Free energy of a spin-1/2 Heisenberg cluster of seven sites

Quantum spins a, b, c, d, e, f, g of size 1/2 have H = ΣJ S·S′ = −2 (a·b + a·d + a·e + b·d + b·e + f·g) + c·d + c·e + c·f + c·g. With ħ and Boltzmann's constant 1, bound F = −T ln Z at T = 1.

Bounds are rounded outwards (lower ones down, upper ones up), and the gaps between them come from the printed numbers.

There are 2⁷ = 128 states. With X = S(S + 1) = 3/4, the means mₙ of Hⁿ over them are m₁ = 0, m₂ = ΣJ²XX′/3 = (6×4×(3/4)² + 4×(3/4)²)/3 = 21/4 and, with three triangles, abd, abe and cfg, m₃ = (2/3)ΣΠ(JX) − ΣJ³XX′/6 = (2/3)(−2×27/8 − 27/32) − (−99/4)/6 = −15/16. Exact integer traces give the next ones as 2025/32, −15, 133347/128, −1155/128.

Adding angular momenta, −2 b·(a + d + e) ≥ −3/2, −2 a·(d + e) ≥ −1, c·(d + e + f + g) ≥ −3/2 and −2 f·g ≥ −1/2, so H ≥ −9/2. Likewise −2 (a·b + a·e + b·e) ≤ 3/2, −2 d·(a + b) ≤ 2, c·(d + e + f + g) ≤ 1 and −2 f·g ≤ 3/2, so H ≤ 6.

Z/128 is the mean over the spectrum of φ(x) = exp(−x), whose derivatives alternate in sign. A Gauss, Radau or Lobatto rule replaces the spectrum by a few weighted nodes with the same first K moments. It fixes none, one or both of those two ends as nodes, and the others are the roots of an orthogonal polynomial. By Hermite's remainder it overestimates Z if it has a node at −9/2, and otherwise underestimates it.
K = 2: Radau gives (7/34) φ(−9/2) + (27/34) φ(7/6) ≈ 18.53 + 0.25, so F ≥ −7.785.
   Radau gives (48/55) φ(−7/8) + (7/55) φ(6) ≈ 2.094 + 0.0003, so F ≤ −5.591.
K = 3: Lobatto gives (594/3983) φ(−9/2) + 0.7925 φ(47/116) + (265/4543) φ(6) ≈ 13.42 + 0.53 + 0.0001, so F ≥ −7.488.
   Gauss, from the roots of 28x² + 5x − 147, gives 0.48053 φ(−2.3823) + 0.5195 φ(2.204) ≈ 5.204 + 0.057, so F ≤ −6.512.
K = 4: Radau, from the roots of 2120x² − 4172x − 5821, gives 0.09500 φ(−9/2) + 0.5726 φ(−0.9432) + 0.3324 φ(2.911) ≈ 8.55 + 1.47 + 0.02, so F ≥ −7.159.
   Radau, from the roots of 4752x² + 6916x − 19639, gives 0.3606 φ(−2.887) + 0.6119 φ(1.432) + 0.02752 φ(6) ≈ 6.469 + 0.146 + 7×10⁻⁵, so F ≤ −6.741.
K = 5: Lobatto, from the roots of 181868x² − 132112x − 590849, gives 0.07874 φ(−9/2) + 0.47001 φ(−1.4755) + 0.4370 φ(2.202) + 0.01427 φ(6) ≈ 7.088 + 2.055 + 0.048 + 4×10⁻⁵, so F ≥ −7.071.
   Gauss, from the roots of x³ − 0.03438x² − 12.06x + 1.118, gives 0.2232 φ(−3.501) + 0.5651 φ(0.09274) + 0.2117 φ(3.443) ≈ 7.399 + 0.515 + 0.007, so F ≤ −6.921.
K = 6: Radau, from the roots of x³ − 3.082x² − 6.062x + 9.487, gives 0.06536 φ(−9/2) + 0.3433 φ(−2.068) + 0.4770 φ(1.146) + 0.1143 φ(4.004) ≈ 5.884 + 2.715 + 0.152 + 0.002, so F ≥ −7.022.
   Radau, from the roots of x³ + 1.6999x² − 9.5356x − 6.0495, gives 0.16674 φ(−3.7933) + 0.4988 φ(−0.5935) + 0.3254 φ(2.687) + 0.009057 φ(6) ≈ 7.404 + 0.903 + 0.022 + 2×10⁻⁵, so F ≤ −6.971.

Twenty traces took <0.01 s. Gaps are relative to −T ln 128 − F, which is 2.15 at the last row's midpoint, and K = 11 is skipped.
K | F ≥ | F ≤ | gap
6 | −7.022 | −6.971 | 2.4%
7 | −7.010 | −6.995 | 0.70%
8 | −7.0040 | −7.0001 | 0.18%
9 | −7.00275 | −7.00183 | 0.043%
10 | −7.00228 | −7.00208 | 0.0093%
12 | −7.0021817 | −7.0021761 | 0.00026%
13 | −7.00218066 | −7.00217993 | 3.4×10⁻⁵%
For the lower bound at K = 6, the bond-by-bond floor −6 gives −7.093, and the floor −4.43 from a certified diagonalization gives −7.018.

The susceptibility has χT = tr M²e^(−H/T)/Z, with M = ΣSᶻ. The same rules bound that trace, on the spectrum weighted by M², and it is divided by the opposite bound on Z. The mean of M² over all states is ΣX/3 = 7/4, that of M²H is (2/9)ΣJXX′ = −1, and higher powers of H give 145/16, −793/64, 13015/128, −28093/128. With K = 12:
T | F ≥ | F ≤ | χT ≥ | χT ≤
4 | −20.061 | −20.060 | 1.982 | 1.983
2 | −10.955 | −10.954 | 2.143 | 2.144
1 | −7.003 | −7.002 | 2.280 | 2.281
1/2 | −5.495 | −5.493 | 2.448 | 2.455
1/4 | −4.92 | −4.89 | 2.57 | 2.85